Inner projections for two electrons on a 4-sphere

Two electrons on the surface of a 4-sphere in ℝ⁵ have H = −½(∇₁² + ∇₂²) + V, with V = 20/r along the chord r, for unit radius. For a radius of 20 bohr the energy is E/400 hartree. E is the lowest level of symmetry ³P°, whose states are functions of r times z₁ − z₂.

Bounds are rounded outwards (lower ones down, upper ones up). Gaps come from the printed numbers.

Write the state as f(r) times the free state with orbital momenta 0 and 1. On f, H = 2 + K + V, and means ⟨…⟩ have the weight r⁵(4 − r²) on [0, 2]. Here Krᵏ = ¼k(k + 8) rᵏ − k(k + 4) rᵏ⁻², so Kr = −5/r + (9/4)r and Kr² = −12 + 5r². Its levels are 0, 5, 12, 21, … ⟨Krᵏ⟩ = 0 and ⟨r⟩ = 32/21 give ⟨r⁻¹⟩ = 24/35, ⟨r²⟩ = 12/5, ⟨r³⟩ = 128/33, ⟨r⁴⟩ = 32/5 and ⟨r⁵⟩ = 1536/143.

Schwarz's inequality gives V ≥ |g⟩⟨g|/⟨g²/V⟩ for any g. Choosing g = (K − ε)f makes this weaker repulsion solvable: it lifts as many of K's levels above ε as the quadratic form G = ⟨fg⟩ + ⟨g²/V⟩ has negative directions. Try f = 1 + 4r, with Kf = −20/r + 9r and 1/V = r/20:
⟨f²⟩ = ⟨1 + 8r + 16r²⟩ = 1 + 256/21 + 192/5 = 5417/105
⟨f Kf⟩ = ⟨−20/r − 80 + 9r + 36r²⟩ = −96/7 − 80 + 96/7 + 432/5 = 32/5
⟨rf²⟩ = ⟨r + 8r² + 16r³⟩ = 32/21 + 96/5 + 2048/33 = 31872/385
⟨rf Kf⟩ = ⟨−20 − 80r + 9r² + 36r³⟩ = −20 − 2560/21 + 108/5 + 1536/11 = 22328/1155
⟨r(Kf)²⟩ = ⟨400/r − 360r + 81r³⟩ = 1920/7 − 3840/7 + 3456/11 = 3072/77.
So G ≈ 8.3948 − 53.524ε + 4.1392ε², negative from 0.159 to 12.772. K's next level is 5, so this proves only E − 2 ≥ 5. This f has the exact cusp, so (K + V)f = 80 + 9r, with mean 12.94296 and variance 2.83. Temple's bound would need a mean below the free level 5.

At ε = 11.99, two levels must be lifted:
f = 1 + 0.11r − 0.44r²
g = −0.55/r − 6.71 − 1.0714r + 3.0756r²
⟨fg⟩ ≈ −0.8720
⟨g²/V⟩ ≈ 0.4082;
f = 1 + 0.13r − 3.1r²
g = −0.65/r + 25.21 − 1.2662r + 21.669r²
⟨fg⟩ ≈ ⟨−0.65/r + 25.126 + 4.0261r − 56.647r² + 6.7422r³ − 67.174r⁴⟩ ≈ −508.9
⟨g²/V⟩ ≈ ⟨0.021125/r − 1.6387 + 31.86r − 4.6006r² + 54.708r³ − 2.7437r⁴ + 23.477r⁵⟩ ≈ 482.7.
G ≈ [[−0.4638, −0.0569], [−0.0569, −26.2]] is negative definite, so E − 2 ≥ 11.99. Bazley's projection on 1, 2, 4, 8 and 16 of K's eigenfunctions gives 5.000, 12.000, 12.6053786, 12.60537971 and 12.605380060.

Building f from the first n of 1, r, r², …, with Rayleigh–Ritz in the same, encloses E − 2. Gaps are relative to V's shift of this level, about 12.6.
n | lower | upper | gap | time
2 | 11.99 | 12.68 | 5.5% | 10 ms
3 | 11.99 | 12.61 | 4.9% | 10 ms
4 | 12.605374 | 12.605386 | 9.5×10⁻⁵% | 10 ms
6 | 12.60538008279 | 12.60538008281 | 1.6×10⁻¹⁰% | 20 ms
So 14.60538008279 ≤ E ≤ 14.60538008281.